A moment hierarchy for spins 1/2 on a pentagonal gyrobicupola

All 20 sites have spin s = 1/2. H = Σ J Sᵢ·Sⱼ over 40 bonds:
J = 1 on the path 1–2–…–10, the path 11–12–…–15, the path 16–17–…–20, 1–10, 1–11, 1–20, 2–11, 2–16, 3–12, 3–16, 4–12, 4–17, 5–13, 5–17, 6–13, 6–18, 7–14, 7–18, 8–14, 8–19, 9–15, 9–19, 10–15, 10–20, 11–15, 16–20
It has 1,048,576 states and 20 site symmetries. Enclose its ground-state energy E₀.

Bounds are rounded outwards (lower ones down, upper ones up). Gaps and percentages come from the printed bounds.

Luttinger–Tisza. As a matrix, J + diag(μ) ⪰ 0 for μ = 2 on {1…10} and 2.62 on {11…20}. Then H + ½Σ μSᵢ² is a sum of squares, and E₀ ≥ −½Σ μ s(s+1) = −½(10×2×0.75 + 10×2.62×0.75) ≥ −17.3250. With s² instead, unentangled states have ⟨H⟩ ≥ −5.7750.

Or split H into solvable pieces and their symmetry images, and add up the minima. S(A) sums the spins on the sites A:
  0.5 S(1,2,11)² ≥ 0.5×(1/2)×(3/2) = 0.375 [10 images]
  0.5 S₁₁·S(12,15) ≥ −0.5×(1/2)×(1 + 1) = −0.5 [10 images]
Pairs in several pieces get their full J: 2×0.5 = 1 on 11–12 (and pairs equivalent by symmetry). Subtract the squares' s(s+1) terms, 15×0.75 = 11.25. So E₀ ≥ 10×0.375 − 10×0.5 − 11.25 = −12.5. Luttinger–Tisza's optimum would make 0.5 S(1,2,11)² ≈ 0.00, below its minimum.

From above, couple spins of sizes a and b to c (a ⊗ b → c), step by step. In a coupled state Sᵢ acts as gᵢS(A) (projection theorem), with g = 1 at first. Joining A to B adds the energy K times the product S(A)·S(B), where K = Σ J gᵢgⱼ over the bonds between them:
  Align S(2,12) to 1: g = 1/2.
  Align S(3,11) to 1: g = 1/2.
  Align S(6,14) to 1: g = 1/2.
  Align S(7,13) to 1: g = 1/2.
  S₄ with S₅, 1/2 ⊗ 1/2 → 0: product (0 − 0.75 − 0.75)/2 = −0.75, K = 1, energy −0.75.
  S₁₆ with S₂₀, 1/2 ⊗ 1/2 → 0: product (0 − 0.75 − 0.75)/2 = −0.75, K = 1, energy −0.75.
  S₉ with S₁₅, 1/2 ⊗ 1/2 → 0: product (0 − 0.75 − 0.75)/2 = −0.75, K = 1, energy −0.75.
  S₈ with S₁₉, 1/2 ⊗ 1/2 → 0: product (0 − 0.75 − 0.75)/2 = −0.75, K = 1, energy −0.75.
  S₁ with S₁₀, 1/2 ⊗ 1/2 → 0: product (0 − 0.75 − 0.75)/2 = −0.75, K = 1, energy −0.75.
  S₁₇ with S₁₈, 1/2 ⊗ 1/2 → 0: product (0 − 0.75 − 0.75)/2 = −0.75, K = 1, energy −0.75.
  S(2,12) with S(3,11), 1 ⊗ 1 → 0: product (0 − 2 − 2)/2 = −2, K = 4×1×(1/2)×(1/2) = 1, energy −2.
  S(6,14) with S(7,13), 1 ⊗ 1 → 0: product (0 − 2 − 2)/2 = −2, K = 4×1×(1/2)×(1/2) = 1, energy −2.
So E₀ ≤ −6×0.75 − 2×2 = −8.5, with S = 0.

Matrix-product states of spin 0 keeping 10, 30, 100 and 252 multiplets (3 s) certify E₀ ≤ −9.5529, −9.6743, −9.7231 and −9.7240. From below, minimize ⟨H⟩ over moments that obey ⟨O†O⟩ ≥ 0 for O in a growing span of operators, and two commutator conditions that any ground state meets. Quadratics are Sᵢ·Sⱼ, Sᵢ×Sⱼ and the symmetric traceless tensors SᵢᵃSⱼᵇ. Gaps are relative to the best trial energy, −9.7240:
  the identity and the 20 spins, which is Luttinger–Tisza with the best μ (15 moments, <0.1 s): E₀ ≥ −17.3177, gap 78%
  + quadratics on the 40 bonds (141 moments, 0.1 s): E₀ ≥ −11.4092, gap 17%
  + quadratics on 110 pairs within distance 2 (625 moments, 1 s): E₀ ≥ −10.8208, gap 11%
  + quadratics on all 190 pairs (807 moments, 3 s): E₀ ≥ −10.6382, gap 9.4%
  + ⟨[H, Sᵢ·Sⱼ×Sₖ]⟩ = 0 (807 moments, 3 s): E₀ ≥ −10.6206, gap 9.2%
  + ⟨[O†, [H, O]]⟩ ≥ 0 (807 moments, 13 s): E₀ ≥ −10.5229, gap 8.2%
  + Sᵢ(Sⱼ·Sₖ) and Sᵢ·Sⱼ×Sₖ on connected sites (3246 moments, 39 s): E₀ ≥ −10.0763, gap 3.6%
So −0.50382 ≤ E₀/20 ≤ −0.48620. Entanglement gains at least −5.775 + 9.724 = 3.949, and the enclosure's width, 0.3523, is 8.9% of that.

The quadratics gain 6.6795 in reaching −10.6382. That bound falls to −10.8630 (3% of the gain lost) without Sᵢ·Sⱼ, falls to −10.8339 (3% of the gain lost) without Sᵢ×Sⱼ and falls to −10.6972 (under 1% of the gain lost) without the tensors.

Uncertified mean ⟨Sᵢ·Sⱼ⟩ in the last relaxation (trial state in brackets), for 120 of the 190 pairs:
  distance 1: −0.303 (−0.305) on 10 pairs like 1–2, −0.180 (−0.166) on 20 pairs like 1–11, −0.345 (−0.335) on 10 pairs like 11–12
  distance 2: 0.063 (0.081) on 10 pairs like 1–3, 0.072 (0.076) on 20 pairs like 1–12, 0.062 (0.030) on 20 pairs like 1–15, 0.064 (0.063) on 10 pairs like 11–13
  distance 3: −0.085 (−0.084) on 10 pairs like 1–4
  distance 4: 0.056 (0.037) on 10 pairs like 1–5
The pieces' gap of 29% arises as the trial state's unrounded correlations give 0.5 S(1,2,11)² ≈ 0.49 against 0.375 and 0.5 S₁₁·S(12,15) ≈ −0.33 against −0.5.

With ⟨H⟩ at most the trial energy, quadratics and commutators certify that in any ground state ⟨Sᵢ·Sⱼ⟩, averaged over the 20 pairs like 1–11, is in [−0.338, −0.082], out of [−0.75, 0.25]. Likewise S(S+1) ≤ 6.4, so the total spin is at most 2.